²²Na in the p1/2–s1/2–d5/2 shell model with pairing and quadrupole forces, spin 0

²²Na is modelled as five protons and five neutrons outside an inert ¹²C core, in the finite basis of the orbits 0p1/2, 1s1/2 and 0d5/2 at ε = 0, 3.1 and 3.9 MeV. They interact only through isovector pairing of time-reversed states, with G = 0.6 MeV (so that a J = 0 pair in one orbit gains (j + ½)G), and the force −0.4 MeV·(r₁r₂/b²)² P₂(cos θ₁₂) between distinct nucleons, for oscillator orbitals of length b. Bound E, the lowest of the 328 levels with spin I = 0 and either parity.

Bounds are rounded outwards (lower ones down, upper ones up). Gaps come from the printed numbers.

Diagonal elements of the interaction V, in MeV:
p1/2–p1/2, J = 0, 1: −0.60, 0
p1/2–s1/2, J = 0, 1: 0, 0 (T = 0) and 0, 0 (T = 1)
p1/2–d5/2, J = 2, 3: 0, 0 (T = 0) and 0, 0 (T = 1)
s1/2–s1/2, J = 0, 1: −0.60, 0
s1/2–d5/2, J = 2, 3: 0.16, −0.80 (T = 0) and −0.16, 0.80 (T = 1)
d5/2–d5/2, J = 0…5: −2.92, −0.74, −0.11, 0.46, 0.56, −0.40
Between J = 0 pairs in p1/2, s1/2, d5/2, V ≈ [−0.60, −0.60, −1.04; −0.60, −0.60, −2.42; −1.04, −2.42, −2.92].

Average over all determinants of protons (p1/2)² (s1/2)² (d5/2)¹, neutrons (p1/2)² (s1/2)² (d5/2)¹. Pair counts times means of the unrounded V, isospin 0 then 1, are 3·0 + 3·(−0.600) for p1/2–p1/2, 3·0 + 3·(−0.600) for s1/2–s1/2, 2·(−0.400) + 6·0.400 for s1/2–d5/2 and (7/12)·(−0.160) + (5/12)·0.104 for d5/2–d5/2, with a mean of 0 for the other 24 pairs. With Σε = 20.2, this centroid, taken without regard to spin, is 18.15.

H is the sum over 45 pairs of V + (ε₁ + ε₂)/9, whose lowest eigenvalues, with their (J, T), are at least −4.050 (0⁺, 1), −0.703 (3⁺, 0), −0.578 (1⁺, 0) and −0.186 (0⁺, 1). So E ≥ 45·(−4.050) ≥ −182.25. By Yang's bound one pair state holds at most 10·12/(2·20) = 3 pairs, so filling the multiplets gives E ≥ 9·(−4.050) + 21·(−0.703) + 9·(−0.578) + 6·(−0.186) ≥ −57.54.

Minimizing ⟨H⟩ over two-body density matrices that obey necessary conditions gives a lower bound. Coupled to good angular momentum, the matrix has 30 entries, with ⟨I²⟩ = 0. D, Q and G require ⟨O†O⟩ ≥ 0 for O = aa, a†a† and a†a, and T1 and T2 require ⟨O†O + OO†⟩ ≥ 0 for a†a†a† and a†a†a, in blocks labelled by the rank, parity and isospin of O. Where a row's optimum clearly violates a block not yet imposed, one is named.
conditions | blocks, largest size | E ≥ | gap | violated eigenvalue | time
D | 16, 3 | −107.70 | 1079% | G(1⁺, 0): −5.6 | 20 ms
DQ | 32, 3 | −106.15 | 1065% | G(0⁻, 0): −4.0 | 30 ms
DG | 36, 3 | 0.69 | 64% | Q(1⁺, 0): −0.039 | 40 ms
DQG | 52, 3 | 0.69 | 64% | T2(3/2⁺, 1/2): −0.15 | 50 ms
+T1 | 75, 8 | 1.70 | 54% | T2(3/2⁺, 1/2): −0.12 | 0.1 s
+T2 | 102, 24 | 4.92 | 24% | – | 0.2 s
From above, diagonalization in the better parity sector (3,848 states, 0.2 s) gives 7.48. So 4.92 ≤ E ≤ 7.48 MeV, with the lower bound from the +T2 row, whose own certificate isn't printed. Gaps to that upper bound are shares of 10.67 MeV, the trial state's gain below the centroid.

In the trial state, the DQG certificate's squares make up its gap of 6.79 MeV (G 82%, D 18%, Q under 1%). Of its 20 G blocks, these matter most. Listed, from unrounded values, are the lowest eigenvalue at the DQ optimum, the MeV lost if the block is dropped, its squares' value in the trial state, and the main transitions in its leading square (where that is well determined).
block | eigenvalue | loss | value | transitions
(0⁺, 1) | −1.29 | 7.3 | 1.86 | 66% d5/2→d5/2, 23% s1/2→s1/2, 11% p1/2→p1/2
(3⁺, 0) | −2.52 | 3.8 | 0.48 | 47% d5/2→s1/2, 33% s1/2→d5/2, 20% d5/2→d5/2
(1⁺, 0) | −4.00 | 2.8 | 0.17 | –
(1⁺, 1) | −1.94 | 0.67 | 1.00 | 62% d5/2→d5/2, 38% s1/2→s1/2
(2⁺, 0) | −2.52 | 0.47 | 0.14 | 56% d5/2→s1/2, 44% s1/2→d5/2
(3⁻, 0) | −2.52 | 0.42 | 0.07 | 94% d5/2→p1/2, 6% p1/2→d5/2
(2⁻, 0) | −2.52 | 0.41 | 0.05 | 94% d5/2→p1/2, 6% p1/2→d5/2
(3⁺, 1) | −0.51 | 0.36 | 1.63 | 43% d5/2→s1/2, 29% d5/2→d5/2, 28% s1/2→d5/2

The orbits' occupations (uncertified), and the number of pairs in the fullest J = 0 isotriplet:
optimum | p1/2 | s1/2 | d5/2 | pairs
DQ | 2.00 | 2.00 | 6.00 | 30.20
DQG | 3.81 | 1.87 | 4.32 | 3.48
+T1 | 3.90 | 1.73 | 4.37 | 3.36
+T2 | 3.92 | 2.04 | 4.04 | 3.15
diagonalization | 3.91 | 1.89 | 4.21 | 3.10

The lowest level of each of these spins, with the same H, has these two lower bounds and upper bound:
I | DQG | +T2 | E ≤
0 | 0.69 | 4.92 | 7.48
1 | 0.85 | 5.02 | 11.08
2 | 1.18 | 5.61 | 10.14
3 | 1.70 | 6.53 | 11.16
4 | 2.45 | 7.81 | 12.24
5 | 3.43 | 9.44 | 11.82
6 | 4.71 | 11.44 | 14.68
These figures can't order I = 1, 2 or 3 against I = 0. Above the I = 0 level, I = 5 lies at 1.96 to 6.90, I = 4 lies at 0.33 to 7.32 and I = 6 lies at 3.96 to 9.76 MeV.